Certifying the spin gap of stilbene in the Pariser–Parr–Pople model

The molecule is C₁₄H₁₂, with the SMILES C(=Cc1ccccc1)c1ccccc1. Its 14 carbons, numbered in that order, have one π orbital each, and the 15 bonds are 1–2–…–8, 9–10–11–12–13–14, 1–9, 3–8 and 9–14. The Hamiltonian is H = −t Σ hᵢⱼ + U Σ nᵢ↑nᵢ↓ + Σ Vᵢⱼ(nᵢ − 1)(nⱼ − 1), where hᵢⱼ = Σσ (c†ᵢσ cⱼσ + h.c.) hops along a bond. Here t = 2.4 eV and U = 11.26 eV. The geometry is idealized as flat, with bonds of 1.4 Å, regular rings, radial bonds from the rings and 120° angles in the chains; 9–1–2–3, 2–1–9–14 and 1–2–3–8 are trans. The last sum has each pair of atoms once. At r Å apart, Vᵢⱼ is Ohno's form U/√(1 + (Ur/14.4)²) rounded to 0.01 eV, which at the shortest distances gives 7.59 eV at 1.40 Å, 5.25 eV at 2.425 Å and 4.68 eV at 2.80 Å.

For 14 π electrons in this finite lattice model, E(M) is the lowest energy with Sᶻ = M, that is, with total spin at least M. Is the ground state a singlet, and by what margin?

Bounds are rounded outwards (lower ones down, upper ones up). Gaps and percentages come from the rounded numbers.

The Hückel levels are ±5.305, ±4.954, ±3.611, ±2.773, ±2.400 (twice) and ±1.210 eV, so 14 free electrons close a shell below a gap of 2.420 eV. Atom by atom, the frontier orbitals are (0.44, 0.44, −0.22, −0.27, 0.08, 0.31, 0.08, −0.27, −0.22, −0.27, 0.08, 0.31, 0.08, −0.27) at −1.210 eV and (0.44, −0.44, −0.22, 0.27, 0.08, −0.31, 0.08, 0.27, 0.22, −0.27, −0.08, 0.31, −0.08, −0.27) at 1.210 eV. Atoms 1, 3, 5, 7, 10, 12 and 14 form one sublattice, against seven in the other, so Ovchinnikov's rule suggests S = 0.

Free electrons have −45.31 eV at M = 0 and −42.89 eV at M = 1. With the interaction, matrix-product states of bond dimension 200 give E(0) ≤ −32.985 eV and E(1) ≤ −30.848 eV.

The trial states suggest Δ = E(1) − E(0) ≈ 2.137 eV, but a positive lower bound on Δ needs a lower bound on E(1) above −32.985 eV. We minimize ⟨H⟩ over moments for which ⟨A†B⟩ is a positive semidefinite matrix, and verify the dual solution in interval arithmetic. The sector enters as ⟨A†Z⟩ = 0 for Z = Σnᵢ − 14 and, for M = 1, the total Sᶻ − 1. Moments are averaged over particle–hole conjugation and the twofold symmetry of H. Rung 0 draws A and B from 1, cᵢσ, nᵢ, nᵢ↑nᵢ↓, cᵢ↑cᵢ↓ and the spins Sᵢ, and each later rung adds a family, all together with adjoints, spin-rotated images and i ↔ j.

rung | added | moments | seconds | E(0) ≥ | E(1) ≥ | Δ ≥ | Δ ≤
0 | – | 231 and 399 | 0.2 | −45.307 | −42.887 | −9.902 | 14.459
1 | nᵢ↓cᵢ↑ on the 14 atoms | 301 and 539 | 0.3 | −39.385 | −37.465 | −4.480 | 8.537
2 | c†ᵢσ cⱼσ′ and cᵢσ cⱼσ′ on the 15 bonds | 700 and 1448 | 3.8 | −34.826 | −32.933 | 0.052 | 3.978
3 | Sᶻᵢcⱼ↑ + S⁻ᵢcⱼ↓ on the 15 bonds | 974 and 1989 | 7.1 | −34.465 | −32.613 | 0.372 | 3.617
4 | nᵢcⱼ↑ on the 15 bonds | 1422 and 2887 | 24 | −33.861 | −32.129 | 0.856 | 3.013
5 | c†ⱼ↓cᵢ↑cᵢ↓ on the 15 bonds | 2044 and 4133 | 54 | −33.693 | −31.991 | 0.994 | 2.845

Rung 2 is the first to prove Δ > 0, and the last bracket is 87% as wide as the expected gap. So the ground state is a singlet, as the sublattice count suggested, and these bounds put every other spin at least 0.994 eV higher. The differences of each rung's two lower bounds, 1.920, 1.893, 1.852, 1.732 and 1.702 eV from rung 1 on, are only estimates. At rung 3, a rotation-invariant mixture with only ⟨S²⟩ ≥ 2 has 974 moments and gives E(1) ≥ −34.324 eV, a loss of 1.711 eV.

Some uncertified moments at rung 5, beside the symmetry-averaged trial states', are:

moment | M = 0, optimum | M = 0, trial | M = 1, optimum | M = 1, trial
⟨Sᶻ₁⟩ | 0.000 | 0.000 | 0.157 | 0.255
⟨Sᶻ₃⟩ | 0.000 | 0.000 | 0.032 | −0.006
⟨Sᶻ₄⟩ | 0.000 | 0.000 | 0.092 | 0.101
⟨Sᶻ₅⟩ | 0.000 | 0.000 | 0.013 | −0.030
⟨Sᶻ₆⟩ | 0.000 | 0.000 | 0.103 | 0.110
⟨Sᶻ₇⟩ | 0.000 | 0.000 | 0.012 | −0.030
⟨Sᶻ₈⟩ | 0.000 | 0.000 | 0.092 | 0.101
⟨h₁₂⟩ | 1.554 | 1.638 | 1.002 | 0.595
⟨h₁₉⟩ | 0.805 | 0.702 | 1.070 | 1.153
⟨h₃₄⟩ | 1.165 | 1.201 | 0.998 | 0.972
⟨h₃₈⟩ | 1.160 | 1.193 | 0.999 | 0.971
⟨h₄₅⟩ | 1.296 | 1.296 | 1.302 | 1.358
⟨h₅₆⟩ | 1.257 | 1.275 | 1.161 | 1.191
⟨h₆₇⟩ | 1.254 | 1.268 | 1.161 | 1.192
⟨h₇₈⟩ | 1.301 | 1.305 | 1.304 | 1.358

For the plain Hubbard model on the same graph, in units of t, the first rungs give these lower bounds on Δ.

model | E(0) ≤ | E(1) ≤ | difference | rung 1 | rung 2 | rung 3
Hubbard, U = 1t | −15.614 | −14.726 | 0.888 | 0.620 | 0.637 | 0.765
Hubbard, U = 2t | −12.832 | −12.074 | 0.758 | 0.037 | 0.095 | 0.448
Hubbard, U = 4t | −8.750 | −8.259 | 0.491 | −0.841 | −0.752 | −0.088